Two electrons on a 3-sphere, between two solvable couplings

Two electrons on the surface of a 3-sphere in ℝ⁴ have H = −½(∇₁² + ∇₂²) + V, with V = 10/r along the chord r, for unit radius. For a radius of 10 bohr the energy is E/100 hartree. E is the lowest level of symmetry ¹P°, whose states are functions of r times z₁ + z₂.

Bounds are rounded outwards (lower ones down, upper ones up), and λ's fraction of the way between the solvable couplings is rounded down. Relative errors come from the printed numbers.

Write the state as f(r) times the free state with orbital momenta 0 and 1. On f, H = 3/2 + K + V, and means ⟨…⟩ have the weight r²(4 − r²)^(3/2) on [0, 2]. Here Krᵏ = ¼k(k + 6) rᵏ − k(k + 1) rᵏ⁻². With V = λ/r and ε = E − 3/2, f = Σcₖrᵏ needs k(k + 1)cₖ = λcₖ₋₁ + [¼(k − 2)(k + 4) − ε]cₖ₋₂, with c₀ = 1.

To end at degree 3 the series needs ε = 27/4, and then c₁ = (1/2)λ, c₂ = −9/8 + (1/12)λ², c₃ = −(29/96)λ + (1/144)λ³ and c₄ = 99/640 − (17/640)λ² + (1/2880)λ⁴. The largest zero of c₄, λ² = 153/4 + √(16281/16), λ ≈ 8.37552, gives the nodeless ground state f ≈ 1 + 4.188r + 4.721r² + 1.550r³.

To end at degree 4 the series needs ε = 10, and then c₁ = (1/2)λ, c₂ = −5/3 + (1/12)λ², c₃ = −(139/288)λ + (1/144)λ³, c₄ = 1/2 − (283/5760)λ² + (1/2880)λ⁴ and c₅ = (2383/34560)λ − (413/172800)λ³ + (1/86400)λ⁵. The largest zero of c₅, λ² = 413/4 + √(75249/16), λ ≈ 13.1084, gives likewise f ≈ 1 + 6.554r + 12.65r² + 9.315r³ + 2.310r⁴.

ε(λ) is concave, being a minimum of linear functions, and λ = 10 lies at least 0.34323 of the way from 8.37552 to 13.1084, so ε ≥ 27/4 + 0.34323 × 13/4 ≥ 7.865. The two exact states, used as trial states, give the tangents 27/4 + 1.62448 × 0.70849 ≤ 7.901 and 10 − 3.1084 × 0.66897 ≤ 7.921, whose slopes are their means of 1/r.

At λ = 10 itself, take ε = 7.78, the best from a scan, and stop at degree 4, working with exact coefficients and rounding only for display:
f ≈ 1 + 5r + 7.0367r² + 3.3514r³ + 0.34576r⁴
(K + V − 7.78)f ≈ 0.005714r³ + 0.7676r⁴.
Both are positive, so Barta gives ε ≥ 7.78.
With 8.37 and degree 3:
f ≈ 1 + 5r + 6.9383r² + 3.0236r³
(K + V − 8.37)f ≈ −0.08441r² − 4.898r³.
Their signs differ everywhere, so the mean energy is lower and ε ≤ 8.37.

⟨Krᵏ⟩ = 0 and ⟨r⟩ = μ = (128/35)/π ≈ 1.164105 give ⟨r²⟩ = 3/2, ⟨r³⟩ = (16/9)μ, ⟨r⁴⟩ = 3, ⟨r⁵⟩ = (128/33)μ, ⟨r⁶⟩ = 7, ⟨r⁷⟩ = (4096/429)μ and ⟨r⁸⟩ = 18. So Barta's unrounded f has ⟨f²⟩ ≈ 851.08, mean 7.78 + 0.107213 and variance 0.00108. The series ends at degree 4 with one change of sign at λ ≈ 5.888, where the second level is therefore at least 10, and it rises with λ, so Temple subtracts 0.00108/(10 − 7.887213).

Against the estimate ε ≈ 7.88702241 from 14 powers:
method | ε | relative error
chord | ≥ 7.865 | 0.28%
series of degree 4 | ≥ 7.78 | 1.4%
Temple | ≥ 7.88670 | 0.0041%
better tangent | ≤ 7.901 | 0.18%
series of degree 3 | ≤ 8.37 | 6.1%
mean of Barta's f | ≤ 7.88722 | 0.0025%
Hence 9.38670 ≤ E ≤ 9.38722.